Density-matrix conditions for furfural in the Pariser–Parr–Pople model

The molecule is C₅H₄O₂, with the SMILES O=Cc1ccco1. Its seven heavy atoms, numbered in that order, have one π orbital each, and the seven bonds are 1–2–…–7 and 3–7. The Hamiltonian is H = −t Σ hᵢⱼ + Σ εᵢnᵢ + U Σ nᵢ↑nᵢ↓ + Σ Vᵢⱼ(nᵢ − zᵢ)(nⱼ − zⱼ), where hᵢⱼ = Σσ (c†ᵢσ cⱼσ + h.c.) hops along a bond. Here t = 2.4 eV and U = 11.26 eV. The site energy εᵢ is −4 eV on oxygen 1, −12 eV on oxygen 7, and 0 elsewhere. The core charge zᵢ is 2 on atom 7, and 1 elsewhere. The geometry is idealized as flat, with bonds of 1.4 Å, regular rings, radial bonds from the rings and 120° angles in the chains; 1–2–3–7 is trans. The last sum has each pair of atoms once. At r Å apart, Vᵢⱼ is Ohno's form U/√(1 + (Ur/14.4)²) rounded to 0.01 eV, which at the shortest distances gives 7.59 eV at 1.40 Å, 5.54 eV at 2.265 Å and 5.25 eV at 2.425 Å.

We bound E₀, the lowest energy of this finite lattice model with eight π electrons and any spin, by minimizing ⟨H⟩ under conditions that every two-electron density matrix obeys. The dual solutions are verified in interval arithmetic.

Bounds are rounded outwards (lower ones down, upper ones up). Gaps, gains and their percentages come from the printed numbers.

The Hückel levels are −12.947, −5.373, −3.600, −1.952, 0.643, 2.971 and 4.258 eV, so eight free electrons close a shell below a gap of 2.595 eV. The best determinant found gives E₀ ≤ −31.2995 eV and a Lanczos vector of spin 0 over 1225 determinants gives E₀ ≤ −31.9947 eV, a correlation energy of 0.6952 eV.

Averaged over spin rotations, the one- and two-electron density matrices have 665 distinct entries, which fix ⟨H⟩ and are tied by ⟨Σnᵢ⟩ = 8 and ⟨c†c(Σnᵢ − 8)⟩ = 0. Condition D asks for ⟨A†A⟩ ≥ 0 for every combination A of products cc, which gives blocks of 28 singlet and 21 triplet pairs. Alone, it lets all 28 electron pairs take the ground state of two electrons with the one-body terms divided by 7, after the products of charges are expanded. That energy is at least −8.5429 eV for a singlet and −8.5419 eV for a triplet, so E₀ ≥ 153.25 + 28×(−8.5429) = −85.9512 eV. This puts 4.19 electrons in one orbital.

Q does the same for c†c†, and G for c†c less a constant, with 49 charge and 49 spin operators. T1 and T2 ask for ⟨A†A + AA†⟩ ≥ 0 with A made of ccc or of c†cc, in which three-electron terms cancel; T2 has 343 spin-½ and 147 spin-3/2 operators.

conditions | largest block | seconds | E₀ ≥ | gap/correlation energy
DQ | 28 | 0.6 | −34.656 | 383%
DG | 49 | 1.4 | −32.188 | 28%
DQG | 49 | 1.5 | −32.0846 | 13%
DQG + T1 | 112 | 3.8 | −32.0184 | 3.4%
DQG + T2 terms within a bond | 49 | 1.5 | −32.0846 | 13%
DQG + T2 terms on any two atoms | 133 | 2.5 | −32.0600 | 9.4%
DQG + T1 + T2 | 343 | 35 | −32.0011 | 0.92%

The optima found violate the missing conditions by these lowest eigenvalues, for A with a unit vector of coefficients over distinct products of spin orbitals.

optimum | Q (singlet, triplet) | G (charge, spin) | T1 (spin ½, 3/2) | T2 (spin ½, 3/2)
D | −2.9, −2.9 | −12, −13 | −3.0, −3.0 | −13, −13
DQ | imposed | −1.2, −0.54 | −0.42, −0.30 | −1.2, −0.92
DG | −0.031, −0.0049 | imposed | −0.030, −0.0064 | −0.037, −0.015
DQG | imposed | imposed | −0.0057, −0.0032 | −0.0090, −0.0061
DQG + T1 | imposed | imposed | imposed | −0.0018, −0.0010

A most violated T2 operator at the DQG optimum has 1%, 41% and 58% of its weight on one, two and three atoms. Of the 0.0835 eV that T1 and T2 gain together, T1 alone brings 79% and T2 within bonds 0%. Taking one block out of DQG lowers its unrounded bound (in eV) by 2.410 for G's charge block, 0.172 for G's spin block, 0.076 for Q's singlets, 0.031 for D's singlets and 0.018 for Q's triplets, and by under 0.001 for D's triplets. Some of the uncertified optimal moments compare with the trial state's as follows.

moment | DQ | DQG | all five | trial state
⟨n₁⟩ | 1.098 | 1.450 | 1.452 | 1.453
⟨n₂⟩ | 0.984 | 0.675 | 0.664 | 0.663
⟨n₃⟩ | 1.112 | 1.154 | 1.157 | 1.157
⟨n₄⟩ | 1.047 | 0.962 | 0.961 | 0.960
⟨n₅⟩ | 1.022 | 1.063 | 1.065 | 1.065
⟨n₁↑n₁↓⟩ | 0.102 | 0.483 | 0.486 | 0.487
⟨n₂↑n₂↓⟩ | 0.041 | 0.074 | 0.076 | 0.076
⟨n₃↑n₃↓⟩ | 0.185 | 0.289 | 0.299 | 0.300
⟨n₄↑n₄↓⟩ | 0.110 | 0.175 | 0.181 | 0.182
⟨n₅↑n₅↓⟩ | 0.074 | 0.230 | 0.237 | 0.237
⟨h₁₂⟩ | 0.247 | 1.587 | 1.604 | 1.606
⟨h₂₃⟩ | 0.441 | 0.815 | 0.795 | 0.792
⟨h₃₄⟩ | 1.086 | 1.312 | 1.329 | 1.330
⟨h₃₇⟩ | 0.679 | 0.835 | 0.840 | 0.839
⟨h₄₅⟩ | 0.429 | 1.181 | 1.179 | 1.179
⟨S₁·S₂⟩ | −0.035 | −0.311 | −0.312 | −0.312
⟨S₂·S₃⟩ | −0.081 | −0.098 | −0.074 | −0.073
⟨S₃·S₄⟩ | −0.401 | −0.237 | −0.233 | −0.233
⟨S₃·S₇⟩ | −0.044 | −0.073 | −0.070 | −0.070
natural occupation 3 | 1.303 | 1.962 | 1.966 | 1.967
natural occupation 4 | 1.172 | 1.935 | 1.943 | 1.944
natural occupation 5 | 0.912 | 0.074 | 0.065 | 0.063
natural occupation 6 | 0.716 | 0.037 | 0.034 | 0.034

As the electron number N varies, the first three rungs give these lower bounds.

N | best determinant | trial spin | E₀ ≤ | DQ | DG | DQG | last gap/correlation energy
6 | −25.661 | 0 | −26.339 | −30.931 | −26.798 | −26.585 | 36%
7 | −31.695 | 1/2 | −32.363 | −38.799 | −32.800 | −32.633 | 40%
8 | −31.2995 | 0 | −31.9947 | −34.656 | −32.188 | −32.0846 | 13%
9 | −21.975 | 1/2 | −22.475 | −24.053 | −22.974 | −22.657 | 36%
10 | −6.113 | 0 | −6.824 | −7.389 | −7.133 | −6.870 | 6.5%